A ground-state mean from energy bounds: an Ising–XXZ model on an open ladder of three rungs

Each site has a spin ½ with Pauli matrices X, Y, Z, and a string is a product of these. Enclose ⟨O⟩ in any ground state, for
  (a) H = Z₁Z₂ + Z₁Z₃ + Z₂Z₄ + Z₃Z₄ + Z₃Z₅ + Z₄Z₆ + Z₅Z₆ + X₁X₃ + Y₁Y₃ + X₅X₆ + Y₅Y₆
    O = −Y₁Y₃ − Y₅Y₆
  (b) H = Z₁Z₂ + Z₁Z₃ + Z₂Z₄ + Z₃Z₄ + Z₃Z₅ + Z₄Z₆ + Z₅Z₆ + 4X₁X₃ + 4Y₁Y₃ + 4X₅X₆ + 4Y₅Y₆
    O = −Y₁Y₃ − Y₅Y₆

Bounds are rounded outwards (lower ones down, upper ones up). Percentages come from the rounded numbers as printed.

(a) For an upper bound, take these blocks side by side (unnormalized, with Z = 1 on ↑):
  |↑↑↓⟩ − 3|↓↑↑⟩ on sites 1, 2 and 3, with ⟨Z₂⟩ = 1, ⟨Z₃⟩ = 4/5, ⟨X₁X₃⟩ = ⟨Y₁Y₃⟩ = −3/5, ⟨Z₁Z₂⟩ = −4/5, ⟨Z₁Z₃⟩ = −1
  |↓↑↓⟩ − 2|↓↓↑⟩ on sites 4, 5 and 6, with ⟨Z₄⟩ = ⟨Z₅Z₆⟩ = −1, ⟨Z₅⟩ = ⟨Z₄Z₆⟩ = −3/5, ⟨X₅X₆⟩ = ⟨Y₅Y₆⟩ = −4/5
A term's mean is the product of its parts' means in the blocks. This gives ⟨H⟩ = −4/5 − 1 − 1 + (4/5)·(−1) + (4/5)·(−3/5) − 3/5 − 1 − 3/5 − 3/5 − 4/5 − 4/5 = −8.48.

If K = H + λO has ⟨K⟩ ≥ L in every state, then in a ground state λ⟨O⟩ is at least L minus the trial energy.

For λ = 1, K = Z₁Z₂ + Z₁Z₃ + Z₂Z₄ + Z₃Z₄ + Z₃Z₅ + Z₄Z₆ + Z₅Z₆ + X₁X₃ + X₅X₆. On any set of mutually anticommuting strings P, Σ⟨P⟩² ≤ 1, because the operator Σ⟨P⟩P has the mean Σ⟨P⟩² and squares to that same number. These inequalities can be added with weights. The weighted sets
  1 × {Z₁Z₂, X₁X₃}
  1 × {Z₁Z₃}
  1 × {Z₂Z₄}
  1 × {Z₃Z₄, X₁X₃}
  1 × {Z₃Z₅, X₅X₆}
  1 × {Z₄Z₆, X₅X₆}
  1 × {Z₅Z₆}
add up to ⟨Z₁Z₂⟩² + ⟨Z₁Z₃⟩² + ⟨Z₂Z₄⟩² + ⟨Z₃Z₄⟩² + ⟨Z₃Z₅⟩² + ⟨Z₄Z₆⟩² + ⟨Z₅Z₆⟩² + 2⟨X₁X₃⟩² + 2⟨X₅X₆⟩² ≤ 7. By Cauchy–Schwarz, with each squared coupling divided by its coefficient in that sum,
  ⟨K⟩² ≤ 7·(1 + 1 + 1 + 1 + 1 + 1 + 1 + 1/2 + 1/2) = 56,
so ⟨O⟩ ≥ (−√56 + 8.48) ≥ 0.996.

For λ = −3/2, K = Z₁Z₂ + Z₁Z₃ + Z₂Z₄ + Z₃Z₄ + Z₃Z₅ + Z₄Z₆ + Z₅Z₆ + X₁X₃ + (5/2)Y₁Y₃ + X₅X₆ + (5/2)Y₅Y₆. The weighted sets
  1 × {Z₁Z₂, X₁X₃}
  1 × {Z₁Z₃}
  1 × {Z₁Z₂, Y₁Y₃}
  1 × {Z₂Z₄}
  2 × {Z₃Z₄, Y₁Y₃}
  1 × {Z₄Z₆, X₅X₆}
  1 × {Z₅Z₆}
  2 × {Z₃Z₅, Y₅Y₆}
  1 × {Z₄Z₆, Y₅Y₆}
add up to 2⟨Z₁Z₂⟩² + ⟨Z₁Z₃⟩² + ⟨Z₂Z₄⟩² + 2⟨Z₃Z₄⟩² + 2⟨Z₃Z₅⟩² + 2⟨Z₄Z₆⟩² + ⟨Z₅Z₆⟩² + ⟨X₁X₃⟩² + 3⟨Y₁Y₃⟩² + ⟨X₅X₆⟩² + 3⟨Y₅Y₆⟩² ≤ 11. By Cauchy–Schwarz,
  ⟨K⟩² ≤ 11·(1/2 + 1 + 1 + 1/2 + 1/2 + 1/2 + 1 + 1 + (25/4)/3 + 1 + (25/4)/3) = 737/6,
so ⟨O⟩ ≤ (√(737/6) − 8.48)/(3/2) ≤ 1.736.

Hence 0.996 ≤ ⟨O⟩ ≤ 1.736, which is 19% of [−2, 2]. Numerically (uncertified) ⟨O⟩ ≈ 1.362.

(b) For an upper bound, take these blocks side by side:
  3|↑↑↓⟩ − 4|↓↑↑⟩ on sites 1, 2 and 3, with ⟨Z₂⟩ = 1, ⟨Z₃⟩ = 7/25, ⟨X₁X₃⟩ = ⟨Y₁Y₃⟩ = −24/25, ⟨Z₁Z₂⟩ = −7/25, ⟨Z₁Z₃⟩ = −1
  5|↓↑↓⟩ − 6|↓↓↑⟩ on sites 4, 5 and 6, with ⟨Z₄⟩ = ⟨Z₅Z₆⟩ = −1, ⟨Z₅⟩ = ⟨Z₄Z₆⟩ = −11/61, ⟨X₅X₆⟩ = ⟨Y₅Y₆⟩ = −60/61
This gives ⟨H⟩ = −7/25 − 1 − 1 + (7/25)·(−1) + (7/25)·(−11/61) − 11/61 − 1 + 4·(−24/25) + 4·(−24/25) + 4·(−60/61) + 4·(−60/61) ≤ −19.3396.

For λ = 3, K = Z₁Z₂ + Z₁Z₃ + Z₂Z₄ + Z₃Z₄ + Z₃Z₅ + Z₄Z₆ + Z₅Z₆ + 4X₁X₃ + Y₁Y₃ + 4X₅X₆ + Y₅Y₆. The weighted sets
  5 × {Z₁Z₂, X₁X₃}
  2 × {Z₁Z₃}
  2 × {Z₂Z₄}
  3 × {Z₃Z₄, X₁X₃}
  2 × {Z₃Z₄, Y₁Y₃}
  3 × {Z₃Z₅, X₅X₆}
  5 × {Z₄Z₆, X₅X₆}
  2 × {Z₅Z₆}
  2 × {Z₃Z₅, Y₅Y₆}
add up to 5⟨Z₁Z₂⟩² + 2⟨Z₁Z₃⟩² + 2⟨Z₂Z₄⟩² + 5⟨Z₃Z₄⟩² + 5⟨Z₃Z₅⟩² + 5⟨Z₄Z₆⟩² + 2⟨Z₅Z₆⟩² + 8⟨X₁X₃⟩² + 2⟨Y₁Y₃⟩² + 8⟨X₅X₆⟩² + 2⟨Y₅Y₆⟩² ≤ 26. By Cauchy–Schwarz,
  ⟨K⟩² ≤ 26·(1/5 + 1/2 + 1/2 + 1/5 + 1/5 + 1/5 + 1/2 + 16/8 + 1/2 + 16/8 + 1/2) = 949/5,
so ⟨O⟩ ≥ (−√(949/5) + 19.3396)/3 ≥ 1.854.

For λ = −4, K = Z₁Z₂ + Z₁Z₃ + Z₂Z₄ + Z₃Z₄ + Z₃Z₅ + Z₄Z₆ + Z₅Z₆ + 4X₁X₃ + 8Y₁Y₃ + 4X₅X₆ + 8Y₅Y₆. The weighted sets
  4 × {Z₁Z₂, X₁X₃}
  1 × {Z₁Z₃}
  2 × {Z₁Z₂, Y₁Y₃}
  1 × {Z₂Z₄}
  6 × {Z₃Z₄, Y₁Y₃}
  4 × {Z₄Z₆, X₅X₆}
  1 × {Z₅Z₆}
  6 × {Z₃Z₅, Y₅Y₆}
  2 × {Z₄Z₆, Y₅Y₆}
add up to 6⟨Z₁Z₂⟩² + ⟨Z₁Z₃⟩² + ⟨Z₂Z₄⟩² + 6⟨Z₃Z₄⟩² + 6⟨Z₃Z₅⟩² + 6⟨Z₄Z₆⟩² + ⟨Z₅Z₆⟩² + 4⟨X₁X₃⟩² + 8⟨Y₁Y₃⟩² + 4⟨X₅X₆⟩² + 8⟨Y₅Y₆⟩² ≤ 27. By Cauchy–Schwarz,
  ⟨K⟩² ≤ 27·(1/6 + 1 + 1 + 1/6 + 1/6 + 1/6 + 1 + 16/4 + 64/8 + 16/4 + 64/8) = 747,
so ⟨O⟩ ≤ (√747 − 19.3396)/4 ≤ 1.998.

Hence 1.854 ≤ ⟨O⟩ ≤ 1.998, which is 3.6% of [−2, 2]. Numerically ⟨O⟩ ≈ 1.951.